A lower bound worked in full for chlorodiazomethane (ClCHNN), (4e, 4o)

The model geometry is planar Cs, with these bond lengths in Å: N1–N2 1.14; C–N2 1.29; C–Cl 1.72; C–H 1.08. Angles: N1–N2–C 180°, Cl–C–N2 120°, H–C–N2 120°. H is the Coulomb Hamiltonian of 4 electrons in the 4 natural orbitals of a ¹A′ CASSCF/cc-pVDZ solution, with 17 inner orbitals (14 a′, 3 a″) kept full.

Orbitals (Cs labels; main atomic weights):
1 (a″): mixed π; N1 2p 67%, N2 2p 18%
2 (a′): in-plane π(N1–N2); N2 2p 57%, N1 2p 41%
3 (a′): in-plane π*(N1–N2); N1 2p 58%, N2 2p 39%
4 (a″): π*(N1–N2, C–N2); N2 2p 39%, N1 2p 32%

With E_pq = Σ_σ a†_pσ a_qσ, and leaving out the constant energy of the nuclei and inner orbitals, H = Σ h_pq E_pq + ½ Σ (pq|rs)(E_pq E_rs − δ_qr E_ps). The integrals below, rounded to whole millihartrees (mEh), define this finite model, whose lower bounds say nothing about the continuum. Those not related to them by permutation symmetry are zero.
h₁₁ = −1966, h₂₂ = −2127, h₃₃ = −1770, h₄₄ = −1512, h₁₄ = −192, h₂₃ = −81
(11|11) = 529, (22|22) = 566, (33|33) = 624, (44|44) = 518, (11|22) = 479, (11|33) = 513, (11|44) = 497, (22|33) = 571, (22|44) = 483, (33|44) = 514
(12|12) = 18, (13|13) = 17, (14|14) = 155, (23|23) = 176, (24|24) = 14, (34|34) = 19
(11|14) = 110, (11|23) = 62, (12|13) = 9, (12|34) = 16, (13|24) = 13, (13|34) = 8, (14|22) = 34, (14|23) = 126, (14|33) = 83, (14|44) = 50, (22|23) = −20, (23|33) = 33, (23|44) = 4

Enclose its lowest singlet energy E by a trial state and a certificate short enough to check.

Energy bounds are rounded outwards (lower ones down, upper ones up), and floors on eigenvalues and the certificate's constant are rounded down. Gaps come from the printed energies.

The determinant Φ with occupations |2200⟩ has E₀ = 2h₁₁ + 2h₂₂ + (11|11) + (22|22) + 4(11|22) − 2(12|12) = −5211. These orthogonal functions have its spin:
E₃₂E₄₁Φ, with squared norm 4 and coupling to Φ −2(13|24) + 4(14|23) = 478
E₃₂²Φ/2, with coupling to Φ (23|23) = 176, lies −2h₂₂ + 2h₃₃ − (22|22) + (33|33) − 4(11|22) + 4(11|33) + 2(12|12) − 2(13|13) = 910 above it
E₄₁²Φ/2, with coupling to Φ (14|14) = 155
E₃₁²E₄₂²Φ/4, with coupling to Φ 0
On Φ and these, H − E₀ has the lower triangle [0; 478, 4760; 176, 472, 910; 155, 472, 0, 921; 0, 478, 155, 176, 1807]. The coefficients 1, −0.07, −0.15, −0.13, 0.04 give E ≤ −5211 − 85.6297/1.0606 ≤ −5291.73. Full CI, which is numerically exact, gives E ≤ −5294.196, so the correlation energy E₀ − E is 83.196 mEh.

On 4 electrons, H is a sum over pairs of K = (h + h′)/3 + v, where h and h′ act on the pair's two electrons and v is their repulsion. A singlet has on average 3 singlet and 3 triplet pairs. Each costs at least K's lowest eigenvalue for its spin (the D condition). The normalized pair 11 has 2×(−1966)/3 + 529 = −781.7, and 12 has (−1966 − 2127)/3 + 479 ± 18. Here are K's blocks, as rounded lower triangles, each with a floor on its eigenvalues that was proved by exact elimination.
Singlet 11, 14, 22, 23, 33, 44: [−781.7; 65.1, −507.3; 18.0, 0, −852.0; 12.7, 29.0, −66.5, −552.0; 17.0, 11.3, 176.0, 8.5, −556.0; 155.0, −19.8, 14.0, 0, 19.0, −490.0] ≥ −945.4
Singlet 12, 13, 24, 34: [−867.3; 44.0, −715.3; −30.0, 142.0, −716.0; 139.0, 27.0, −23.0, −561.0] ≥ −938.7
Triplet 12, 13, 24, 34: [−903.3; 26.0, −749.3; 30.0, −110.0, −744.0; −113.0, −11.0, −23.0, −599.0] ≥ −950.7
Triplet 14, 23: [−817.3; 3.0, −904.0] ≥ −904.2
So E ≥ −3×945.4 − 3×950.7 = −5688.3, a gap of 474% of the correlation energy.

Holes give the Q condition. The full shell has the Fock elements F₁₁ = −1966 + 529 + 2×479 − 18 + 2×513 − 17 + 2×497 − 155 = 1351, F₂₂ = −2127 + 566 + 2×479 − 18 + 2×571 − 176 + 2×483 − 14 = 1297, F₃₃ = −1770 + 624 + 2×513 − 17 + 2×571 − 176 + 2×514 − 19 = 1838, F₄₄ = −1512 + 518 + 2×497 − 155 + 2×483 − 14 + 2×514 − 19 = 1806, F₁₄ = 194 and F₂₃ = 55, and the energy tr(h + F) = −1083. Its 4 holes have −F for h and the same repulsion, and form 3 singlet and 3 triplet pairs.
Singlet 11, 14, 22, 23, 33, 44: [−371.7; 64.1, −400.3; 18.0, 0, −298.7; 12.7, 29.0, −54.2, −298.0; 17.0, 11.3, 176.0, 20.7, −601.3; 155.0, −20.7, 14.0, 0, 19.0, −686.0] ≥ −756.3
Singlet 12, 13, 24, 34: [−385.7; 52.7, −533.0; −30.7, 142.0, −537.3; 139.0, 26.3, −14.3, −681.7] ≥ −737.3
Triplet 12, 13, 24, 34: [−421.7; 34.7, −567.0; 30.7, −110.0, −565.3; −113.0, −10.3, −14.3, −719.7] ≥ −757.8
Triplet 14, 23: [−710.3; 3.0, −650.0] ≥ −710.5
So E ≥ −1083 − 3×756.3 − 3×757.8 = −5625.3, a gap of 398%.

Subtracting squares first does better. Let γ_pq = ⟨E_pq⟩ and Γ_pq,rs = Σ_στ ⟨a†_pσ a†_qτ a_sτ a_rσ⟩ = Γ_qp,sr = Γ_rs,pq in a real state, so that ⟨H⟩ = Σ h_pq γ_pq + ½ Σ (pr|qs) Γ_pq,rs. ‖B‖² is ⟨B†B⟩ summed over any spin components, P†_pq = a†_p↑a†_q↓ + a†_q↑a†_p↓ (one term if p = q), and T†_pq creates a normalized triplet pair.
s₁ = ‖E₂₃ + 0.86E₁₄ + 0.3E₃₂ + 0.29E₄₁‖² = 0.0841γ₁₁ + 0.09γ₂₂ + γ₃₃ + 0.7396γ₄₄ + 0.8237Γ₁₄,₄₁ + 1.09Γ₂₃,₃₂ + 0.4988Γ₁₁,₄₄ + 1.096Γ₁₂,₄₃ + 1.894Γ₁₃,₄₂ + 0.6Γ₂₂,₃₃
s₂ = ‖T†₂₃‖² = 3 − 1.5γ₂₂ − 1.5γ₃₃ + 0.5Γ₂₃,₂₃ − 0.5Γ₂₃,₃₂
s₃ = ‖P†₂₂ − 0.51P†₂₃ + 0.16P†₃₃‖² = 1.5458 − 1.2601γ₂₂ − 0.2857γ₃₃ + 1.1832γ₂₃ + 0.5Γ₂₂,₂₂ + 0.2601Γ₂₃,₂₃ + 0.2601Γ₂₃,₃₂ + 0.0128Γ₃₃,₃₃ − 1.02Γ₂₂,₂₃ + 0.16Γ₂₂,₃₃ − 0.1632Γ₂₃,₃₃
s₄ = ‖P†₁₂ + 0.17P†₁₃ + 0.14P†₃₄‖² = 2.097 − 1.0289γ₁₁ − γ₂₂ − 0.0485γ₃₃ − 0.0196γ₄₄ − 0.0476γ₁₄ − 0.34γ₂₃ + Γ₁₂,₁₂ + Γ₁₂,₂₁ + 0.0289Γ₁₃,₁₃ + 0.0289Γ₁₃,₃₁ + 0.0196Γ₃₄,₃₄ + 0.0196Γ₃₄,₄₃ + 0.34Γ₁₂,₁₃ + 0.34Γ₁₂,₃₁ + 0.28Γ₁₂,₃₄ + 0.28Γ₁₂,₄₃ + 0.0476Γ₁₃,₃₄ + 0.0476Γ₁₃,₄₃
s₅ = ‖P†₁₁ + 0.59P†₁₄ + 0.14P†₄₄ + 0.08P†₂₃‖² = 1.7286 − 1.3481γ₁₁ − 0.0064γ₂₂ − 0.0064γ₃₃ − 0.3677γ₄₄ − 1.3452γ₁₄ + 0.5Γ₁₁,₁₁ + 0.3481Γ₁₄,₁₄ + 0.3481Γ₁₄,₄₁ + 0.0064Γ₂₃,₂₃ + 0.0064Γ₂₃,₃₂ + 0.0098Γ₄₄,₄₄ + 1.18Γ₁₁,₁₄ + 0.16Γ₁₁,₂₃ + 0.14Γ₁₁,₄₄ + 0.0944Γ₁₄,₂₃ + 0.0944Γ₁₄,₃₂ + 0.1652Γ₁₄,₄₄ + 0.0224Γ₂₃,₄₄
s₆ = ‖P†₂₂ + 0.96P†₁₁ + 0.24P†₃₃ + 0.22P†₄₄‖² = 2.0276 − 0.9216γ₁₁ − γ₂₂ − 0.0576γ₃₃ − 0.0484γ₄₄ + 0.4608Γ₁₁,₁₁ + 0.5Γ₂₂,₂₂ + 0.0288Γ₃₃,₃₃ + 0.0242Γ₄₄,₄₄ + 0.96Γ₁₁,₂₂ + 0.2304Γ₁₁,₃₃ + 0.2112Γ₁₁,₄₄ + 0.24Γ₂₂,₃₃ + 0.22Γ₂₂,₄₄ + 0.0528Γ₃₃,₄₄
s₇ = ‖E₂₄ + 0.75E₁₃‖² = 0.5625γ₃₃ + γ₄₄ + 0.5625Γ₁₃,₃₁ + Γ₂₄,₄₂ + 1.5Γ₁₄,₃₂
s₈ = ‖E₁₃ − 0.75E₂₄‖² = γ₃₃ + 0.5625γ₄₄ + Γ₁₃,₃₁ + 0.5625Γ₂₄,₄₂ − 1.5Γ₁₄,₃₂
s₉ = ‖E₁₄ − 0.87E₂₃ + 0.04E₄₁ − 0.01E₃₂‖² = 0.0016γ₁₁ + 0.0001γ₂₂ + 0.7569γ₃₃ + γ₄₄ + 1.0016Γ₁₄,₄₁ + 0.757Γ₂₃,₃₂ + 0.08Γ₁₁,₄₄ − 0.0896Γ₁₂,₄₃ − 1.7408Γ₁₃,₄₂ + 0.0174Γ₂₂,₃₃

In ⟨H⟩ − 205s₁ − 80.6s₂ − 137.5s₃ − 49s₄ − 122s₅ − 15s₆ − 46.6s₇ − 27.4s₈ − 13s₉, these coefficients change:
constant: −3×80.6 − 1.5458×137.5 − 2.097×49 − 1.7286×122 − 2.0276×15 ≥ −798.41
γ₁₁: −1966 − 0.0841×205 + 1.0289×49 + 1.3481×122 + 0.9216×15 − 0.0016×13 ≈ −1754.55
γ₂₂: −2127 − 0.09×205 + 1.5×80.6 + 1.2601×137.5 + 49 + 0.0064×122 + 15 − 0.0001×13 ≈ −1786.51
γ₃₃: −1770 − 205 + 1.5×80.6 + 0.2857×137.5 + 0.0485×49 + 0.0064×122 + 0.0576×15 − 0.5625×46.6 − 27.4 − 0.7569×13 ≈ −1874.25
γ₄₄: −1512 − 0.7396×205 + 0.0196×49 + 0.3677×122 + 0.0484×15 − 46.6 − 0.5625×27.4 − 13 ≈ −1692.08
γ₁₄: −384 + 0.0476×49 + 1.3452×122 ≈ −217.55
γ₂₃: −162 − 1.1832×137.5 + 0.34×49 = −308.03
Γ₁₁,₁₁: 264.5 − 0.5×122 − 0.4608×15 ≈ 196.59
Γ₁₂,₁₂: 479 − 49 = 430
Γ₁₂,₂₁: 18 − 49 = −31
Γ₁₃,₁₃: 513 − 0.0289×49 ≈ 511.58
Γ₁₃,₃₁: 17 − 0.0289×49 − 0.5625×46.6 − 27.4 ≈ −38.03
Γ₁₄,₁₄: 497 − 0.3481×122 ≈ 454.53
Γ₁₄,₄₁: 155 − 0.8237×205 − 0.3481×122 − 1.0016×13 ≈ −69.35
Γ₂₂,₂₂: 283 − 0.5×137.5 − 0.5×15 = 206.75
Γ₂₃,₂₃: 571 − 0.5×80.6 − 0.2601×137.5 − 0.0064×122 ≈ 494.16
Γ₂₃,₃₂: 176 − 1.09×205 + 0.5×80.6 − 0.2601×137.5 − 0.0064×122 − 0.757×13 ≈ −53.54
Γ₂₄,₄₂: 14 − 46.6 − 0.5625×27.4 ≈ −48.01
Γ₃₃,₃₃: 312 − 0.0128×137.5 − 0.0288×15 ≈ 309.81
Γ₃₄,₃₄: 514 − 0.0196×49 ≈ 513.04
Γ₃₄,₄₃: 19 − 0.0196×49 ≈ 18.04
Γ₄₄,₄₄: 259 − 0.0098×122 − 0.0242×15 ≈ 257.44
Γ₁₁,₁₄: 220 − 1.18×122 = 76.04
Γ₁₁,₂₂: 18 − 0.96×15 = 3.6
Γ₁₁,₂₃: 18 − 0.16×122 = −1.52
Γ₁₁,₃₃: 17 − 0.2304×15 ≈ 13.54
Γ₁₁,₄₄: 155 − 0.4988×205 − 0.14×122 − 0.2112×15 − 0.08×13 ≈ 31.46
Γ₁₂,₁₃: 124 − 0.34×49 = 107.34
Γ₁₂,₃₁: 18 − 0.34×49 = 1.34
Γ₁₂,₃₄: 26 − 0.28×49 = 12.28
Γ₁₂,₄₃: 252 − 1.096×205 − 0.28×49 + 0.0896×13 ≈ 14.76
Γ₁₃,₃₄: 16 − 0.0476×49 ≈ 13.67
Γ₁₃,₄₂: 252 − 1.894×205 + 1.7408×13 ≈ −113.64
Γ₁₃,₄₃: 166 − 0.0476×49 ≈ 163.67
Γ₁₄,₂₃: 32 − 0.0944×122 ≈ 20.48
Γ₁₄,₃₂: 26 − 0.0944×122 − 1.5×46.6 + 1.5×27.4 ≈ −14.32
Γ₁₄,₄₄: 100 − 0.1652×122 ≈ 79.85
Γ₂₂,₂₃: −40 + 1.02×137.5 = 100.25
Γ₂₂,₃₃: 176 − 0.6×205 − 0.16×137.5 − 0.24×15 − 0.0174×13 ≈ 27.17
Γ₂₂,₄₄: 14 − 0.22×15 = 10.7
Γ₂₃,₃₃: 66 + 0.1632×137.5 = 88.44
Γ₂₃,₄₄: −0.0224×122 ≈ −2.73
Γ₃₃,₄₄: 19 − 0.0528×15 ≈ 18.21
Sharing each, unrounded, among its equal moments gives new integrals, and a new K.
Singlet 11, 14, 22, 23, 33, 44: [−776.53; 2.49, −763.69; 3.60, 0, −777.50; −1.07, 3.08, −1.72, −779.63; 13.54, 11.31, 27.17, −10.07, −629.88; 31.46, 5.18, 10.70, −1.93, 18.21, −613.17] ≥ −783.11
Singlet 12, 13, 24, 34: [−781.35; 3.00, −736.04; −2.26, −40.82, −724.54; 13.52, 52.41, −47.34, −657.70] ≥ −783.11
Triplet 12, 13, 24, 34: [−719.35; 1.66, −659.99; 2.26, 72.82, −628.52; −1.24, −38.74, −47.34, −693.78] ≥ −719.49
Triplet 14, 23: [−625.00; 17.40, −672.56] ≥ −678.25
So E ≥ −798.41 − 3×783.11 − 3×719.49 = −5306.21, a gap of 14%, and with the short trial state −5306.21 ≤ E ≤ −5291.73.

What each square buys, with the weights optimized afresh each time:
square | E ≥ with those up to it | E ≥ with all but it
s₁ | −5541 | −5542
s₂ | −5466.3 | −5388.2
s₃ | −5430.3 | −5385.3
s₄ | −5401.7 | −5384.2
s₅ | −5339.4 | −5378.5
s₆ | −5316.4 | −5331.9
s₇ | −5309.6 | −5311.3
s₈ | −5306.1 | −5309.6
s₉ | −5305.7 | −5306.1

A semidefinite program over all squares of aa, a†a† and a†a (DQG) certifies −5297.39 (a gap of 3.8%, in 0.02 s). Adding T1 and T2′, the sums of two squares of cubic operators whose three-electron terms cancel, gives −5294.834 (a gap of 0.77%, in 0.06 s).